A moment bootstrap for the spinless t–V model on the pyrochlore lattice at n = 1/2

Spinless fermions move on an infinite three-dimensional lattice with sites A, B, C and D in each cell. Each cell's bonds, with the far end's cell offset in brackets, are A–B, A–C, A–D, B–C, B–D, C–D, B–A(1,0,0), C–A(0,1,0), D–A(0,0,1), B–D(1,0,−1), B–C(1,−1,0), C–D(0,1,−1). Each site has six bonds.

  H = Σ_bonds [−t T_ij + V q_i q_j],

with T_ij = c†_i c_j + h.c. and q_i = n_i − ½. Here t = 1 and V = 2. There are n = 1/2 fermions per site, or 2 per cell, and e is the ground-state energy per site. Which families of operators raise the lower bound on e most?

Bounds on e are rounded outwards (lower ones down, upper ones up), and a tiny safety margin can shift even round values. Gaps and percentages come from the rounded bounds.

For any operators O_a, the matrix ⟨O_a† O_b⟩ is positive semidefinite. The expectation values (moments) of a ground state averaged over the symmetries of H obey this. So the least energy of all symmetric moments that do, and that have the given density, is a lower bound, which a sum of squares certifies. Sites are named by position, so B100 is site B of cell (1,0,0). The equation of motion
  [c(A111), H] = −[c(B011) + c(C101) + c(D110) + c(B111) + c(C111) + c(D111)] + 2 [q(B011) + q(C101) + q(D110) + q(B111) + q(C111) + q(D111)] c(A111)
suggests which O to try.

Positive density matrices on single bonds, kept throughout, give e ≥ −4.5001. At that optimum the amplitudes g = ⟨c†_i c_j⟩ around a site have Σg² = 6 × 0.500² ≈ 1.500, above Pauli's limit ⟨n⟩(1 − ⟨n⟩) = 0.500 × 0.500 ≈ 0.250. Operators are taken from windows: those of radius 0 to 3, counted in bonds, around the site A000 hold 1, 7, 25 and 73 sites. Taking as O every c_i and c†_i in the largest window gives −2.5001.

Upper bounds come from trial states. Uncorrelated sites, filled at random, have energy 0. A Hartree–Fock state with about equal densities on all sites gives e ≤ −1.1655. Separate rods holding 37/48 of the bonds, in matrix-product states of bond dimension 50, give e ≤ −1.0524. A gap is the distance from a lower bound to −1.1655, relative to the energy 1.1655 gained over the uncorrelated sites.

Each round now tries every remaining family and keeps the best. One-site operators fill the window of radius 3, and the others that of radius 2, which has 48 bonds. Here a pair i, j is a bond; l is two bonds from i. Adjoints are included. The 7-site ρ is the density matrix of the sites A011 B011 C011 D011 C101 D110 A111. A ground state also has ⟨[H, O]⟩ = 0, which is tried for number-conserving O of low degree whose equation needs no new moments. Trials above a size limit were skipped. Each entry is the rise of the rounded lower bound, in percent of the distance 1.3346 from −2.5001 to the upper bound, and 0 stands for anything under 0.05.
family | new moments at first | round 1 | round 2 | round 3 | round 4
{n_i, c†_i c_j} | 185 | 88.9 | 1.3 | 0.2 | kept
c_i c_j | 42 | 74.9 | 0 | 0 | 0
q_i c_j | 265 | 88.9 | kept | kept | kept
q_i q_j | 46 | 74.9 | 0 | 0 | 0.4
c_i c_l | 130 | 0 | 0 | 0 | 0
q_i c_l | 669 | 65.4 | not tried | not tried | not tried
7-site ρ | 191 | 87.8 | 1.6 | kept | kept
⟨[H, O]⟩ = 0 | 0 | no equations | 0 | 0 | 0.1
Most of what {n_i, c†_i c_j} offered in round 1 is also supplied by q_i c_j. Most of what 7-site ρ offered in round 1 is also supplied by q_i c_j.

In the ladder each row adds to those above it. The last columns are some uncertified means at one optimum. Sums and limits use their unrounded values.
added | moments | largest matrix | seconds for this solve alone | lower bound | gap | T_ij | q_i q_j | Σg² | Pauli's limit
bonds only | 3 | 2 | <0.1 | −4.5001 | 286% | 1.000 | −0.250 | 1.500 | 0.250
c_i | 39 | 73 | 0.2 | −2.5001 | 115% | 0.333 | −0.250 | 0.167 | 0.250
q_i c_j | 304 | 169 | 2 | −1.3137 | 13% | 0.317 | −0.060 | 0.151 | 0.250
7-site ρ | 470 | 169 | 3 | −1.2924 | 11% | 0.320 | −0.056 | 0.153 | 0.250
{n_i, c†_i c_j} | 639 | 170 | 5 | −1.2896 | 11% | 0.319 | −0.056 | 0.152 | 0.250
q_i q_j | 798 | 218 | 6 | −1.2837 | 10% | 0.319 | −0.054 | 0.153 | 0.250
all the others at once | 2103 | 307 | 44 | −1.2739 | 9.3% | 0.318 | −0.053 | 0.152 | 0.250

From the bound −1.2837 after round 4, leaving out 7-site ρ costs 0.0105; {n_i, c†_i c_j} costs 0.0087; q_i q_j costs 0.0059; q_i c_j costs 0.0052; c_i costs 0.0052.

The gap 0.1084 of the best bound splits among the terms of H by the difference of their uncertified means:
term | coefficient per site | mean in the bound | in the best trial state | part of the gap
T_ij | −3 | 0.3178 | 0.3331 | −0.046
q_i q_j | 6 | −0.0534 | −0.0277 | 0.154

Result: −1.2739 ≤ e ≤ −1.1655, a gap of 9.3%.